Inner projections for Hooke's atom

Two electrons in ℝ³ have H = ½(p₁² + p₂² + r₁² + r₂²) + V in oscillator units, with V = 8/r at distance r. In atomic units that is ω = 1/64. E is the lowest level with relative angular momentum 0 (a singlet) and an unexcited centre of mass.

Bounds are rounded outwards (lower ones down, upper ones up). Gaps come from the printed numbers.

Write the state as f(r) times the free exp(−r²/4). On f, H = 3 + K + V, and means ⟨…⟩ have the weight r² exp(−r²/2). Here Krᵏ = k rᵏ − k(k + 1) rᵏ⁻², so Kr = −2/r + r and Kr² = −6 + 2r². Its levels are 0, 2, 4, 6, … ⟨Krᵏ⟩ = 0 and ⟨r⟩ = μ = 2√(2/π) ≈ 1.595769 give ⟨r⁻¹⟩ = (1/2)μ, ⟨r²⟩ = 3, ⟨r³⟩ = 4μ, ⟨r⁴⟩ = 15 and ⟨r⁵⟩ = 24μ.

Schwarz's inequality gives V ≥ |g⟩⟨g|/⟨g²/V⟩ for any g. Choosing g = (K − ε)f makes this weaker repulsion solvable: it lifts as many of K's levels above ε as the quadratic form G = ⟨fg⟩ + ⟨g²/V⟩ has negative directions. Try f = 1 + 4r, with Kf = −8/r + 4r and 1/V = r/8:
⟨f²⟩ = ⟨1 + 8r + 16r²⟩ = 1 + 8μ + 48 = 49 + 8μ
⟨f Kf⟩ = ⟨−8/r − 32 + 4r + 16r²⟩ = −4μ − 32 + 4μ + 48 = 16
⟨rf²⟩ = ⟨r + 8r² + 16r³⟩ = μ + 24 + 64μ = 24 + 65μ
⟨rf Kf⟩ = ⟨−8 − 32r + 4r² + 16r³⟩ = −8 − 32μ + 12 + 64μ = 4 + 32μ
⟨r(Kf)²⟩ = ⟨64/r − 64r + 16r³⟩ = 32μ − 64μ + 64μ = 32μ.
So G ≈ 22.383 − 75.532ε + 15.966ε², negative from 0.318 to 4.413. K's next level is 2, so this proves only E − 3 ≥ 2. This f has the exact cusp, so (K + V)f = 32 + 4r, with mean 4.70551 and variance 1.83. Temple's bound would need a mean below the free level 2.

At ε = 3.99, two levels must be lifted:
f = 1 + 0.2r − 0.26r²
g = −0.4/r − 2.43 − 0.598r + 0.5174r²
⟨fg⟩ ≈ −1.669
⟨g²/V⟩ ≈ 0.8672;
f = 1 + 0.061r − 1.9r²
g = −0.122/r + 7.41 − 0.18239r + 3.781r²
⟨fg⟩ ≈ ⟨−0.122/r + 7.4026 + 0.50142r − 10.309r² + 0.57718r³ − 7.1839r⁴⟩ ≈ −126.9
⟨g²/V⟩ ≈ ⟨0.0018605/r − 0.22601 + 6.8691r − 0.4532r² + 7.0085r³ − 0.1724r⁴ + 1.787r⁵⟩ ≈ 120.0.
G ≈ [[−0.8018, 0.0369], [0.0369, −6.9]] is negative definite, so E − 3 ≥ 3.99. Bazley's projection on 1, 2, 4, 8 and 16 of K's eigenfunctions gives 2.000, 4.000, 4.161643, 4.161653 and 4.161672.

Building f from the first n of 1, r, r², …, with Rayleigh–Ritz in the same, encloses E − 3. Gaps are relative to V's shift of this level, about 4.16.
n | lower | upper | gap | time
2 | 3.99 | 4.45 | 11% | 8 ms
3 | 3.99 | 4.19 | 4.8% | 10 ms
4 | 4.16131 | 4.16199 | 0.016% | 10 ms
6 | 4.16171343628 | 4.16171343670 | 1.0×10⁻⁸% | 20 ms
So 7.16171343628 ≤ E ≤ 7.16171343670.